Density-matrix conditions for 1,4-dihydro-1,4-azaborine in the Hubbard model

The molecule is C₄H₆BN, with the SMILES B1C=CNC=C1. Its six heavy atoms, numbered in that order, have one π orbital each, and the six bonds are 1–2–3–4–5–6 and 1–6. The Hamiltonian is H = −t Σ hᵢⱼ + Σ εᵢnᵢ + U Σ nᵢ↑nᵢ↓, where hᵢⱼ = Σσ (c†ᵢσ cⱼσ + h.c.) hops along a bond. Here t = 1 and U = 1.5, so energies are in units of t. The site energy εᵢ is 1.75 on boron 1, −2.25 on nitrogen 4, and 0 elsewhere.

We bound E₀, the lowest energy of this finite lattice model with six π electrons and any spin, by minimizing ⟨H⟩ under conditions that every two-electron density matrix obeys. The dual solutions are verified in interval arithmetic.

Bounds are rounded outwards (lower ones down, upper ones up). Gaps, gains and their percentages come from the printed numbers.

The Hückel levels are −3.012, −1.071, −1, 0.927, 1 and 2.655, so six free electrons close a shell below a gap of 1.927. The best determinant found gives E₀ ≤ −7.5593 and a Lanczos vector of spin 0 over 400 determinants gives E₀ ≤ −7.7339, a correlation energy of 0.1746.

Averaged over spin rotations and the symmetry (2↔6, 3↔5), the one- and two-electron density matrices have 204 distinct entries, which fix ⟨H⟩ and are tied by ⟨Σnᵢ⟩ = 6 and ⟨c†c(Σnᵢ − 6)⟩ = 0. Condition D asks for ⟨A†A⟩ ≥ 0 for every combination A of products cc, which gives blocks of 21 singlet and 15 triplet pairs. Alone, it lets all 15 electron pairs take the ground state of two electrons with the one-body terms divided by 5. That energy is at least −0.9249 for a singlet and −0.8165 for a triplet, so E₀ ≥ 15×(−0.9249) = −13.8735. This puts 5.10 electrons in one orbital.

Q does the same for c†c†, and G for c†c less a constant, with 36 charge and 36 spin operators. T1 and T2 ask for ⟨A†A + AA†⟩ ≥ 0 with A made of ccc or of c†cc, in which three-electron terms cancel; T2 has 216 spin-½ and 90 spin-3/2 operators. Symmetry splits the blocks further.

conditions | largest block | seconds | E₀ ≥ | gap/correlation energy
DQ | 13 | 0.1 | −7.986 | 144%
DG | 20 | 0.3 | −7.7634 | 17%
DQG | 20 | 0.3 | −7.7474 | 7.7%
DQG + T1 | 36 | 0.7 | −7.7368 | 1.7%
DQG + T2 terms within a bond | 22 | 0.4 | −7.7474 | 7.7%
DQG + T2 terms on any two atoms | 52 | 0.6 | −7.7434 | 5.4%
DQG + T1 + T2 | 112 | 3.4 | −7.7345 | 0.34%

The optima found violate the missing conditions by these lowest eigenvalues, for A with a unit vector of coefficients over distinct products of spin orbitals.

optimum | Q (singlet, triplet) | G (charge, spin) | T1 (spin ½, 3/2) | T2 (spin ½, 3/2)
D | −1.9, −1.9 | −3.6, −10 | −2.0, −2.0 | −10, −10
DQ | imposed | −0.076, −0.076 | −0.035, −0.020 | −0.11, −0.078
DG | −0.019, −0.0029 | imposed | −0.019, −0.0034 | −0.024, −0.012
DQG | imposed | imposed | −0.0034, −0.0026 | −0.0057, −0.0029
DQG + T1 | imposed | imposed | imposed | −0.00071, −0.00052

A most violated T2 operator at the DQG optimum has 2%, 49% and 49% of its weight on one, two and three atoms. Of the 0.0129 that T1 and T2 gain together, T1 alone brings 82% and T2 within bonds 0%. Taking one block out of DQG lowers its unrounded bound by 0.078 for G's spin block, 0.016 for G's charge block, 0.012 for D's singlets, 0.011 for Q's singlets, 0.002 for D's triplets and 0.001 for Q's triplets. Some of the uncertified optimal moments compare with the symmetry-averaged trial state's as follows.

moment | DQ | DQG | all five | trial state
⟨n₁⟩ | 0.483 | 0.440 | 0.434 | 0.434
⟨n₂⟩ | 1.070 | 1.084 | 1.085 | 1.085
⟨n₃⟩ | 0.897 | 0.881 | 0.880 | 0.880
⟨n₄⟩ | 1.582 | 1.629 | 1.636 | 1.637
⟨n₁↑n₁↓⟩ | 0.010 | 0.029 | 0.032 | 0.032
⟨n₂↑n₂↓⟩ | 0.190 | 0.241 | 0.243 | 0.244
⟨n₃↑n₃↓⟩ | 0.105 | 0.141 | 0.143 | 0.144
⟨n₄↑n₄↓⟩ | 0.586 | 0.648 | 0.658 | 0.659
⟨h₁₂⟩ | 1.050 | 1.028 | 1.024 | 1.024
⟨h₂₃⟩ | 1.478 | 1.510 | 1.516 | 1.516
⟨h₃₄⟩ | 0.997 | 0.968 | 0.964 | 0.964
⟨S₁·S₂⟩ | −0.190 | −0.125 | −0.118 | −0.118
⟨S₂·S₃⟩ | −0.380 | −0.297 | −0.297 | −0.297
⟨S₃·S₄⟩ | −0.175 | −0.109 | −0.103 | −0.103
natural occupation 2 | 1.960 | 1.976 | 1.975 | 1.975
natural occupation 3 | 1.960 | 1.962 | 1.962 | 1.963
natural occupation 4 | 0.039 | 0.036 | 0.036 | 0.036
natural occupation 5 | 0.039 | 0.025 | 0.025 | 0.025

As the electron number N varies, the first three rungs give these lower bounds.

N | best determinant | trial spin | E₀ ≤ | DQ | DG | DQG | last gap/correlation energy
4 | −7.028 | 1 | −7.079 | −7.172 | −7.112 | −7.098 | 37%
5 | −7.314 | 1/2 | −7.448 | −7.691 | −7.591 | −7.503 | 41%
6 | −7.5593 | 0 | −7.7339 | −7.986 | −7.7634 | −7.7474 | 7.7%
7 | −5.992 | 1/2 | −6.151 | −6.398 | −6.271 | −6.194 | 27%
8 | −4.241 | 1 | −4.307 | −4.431 | −4.465 | −4.335 | 42%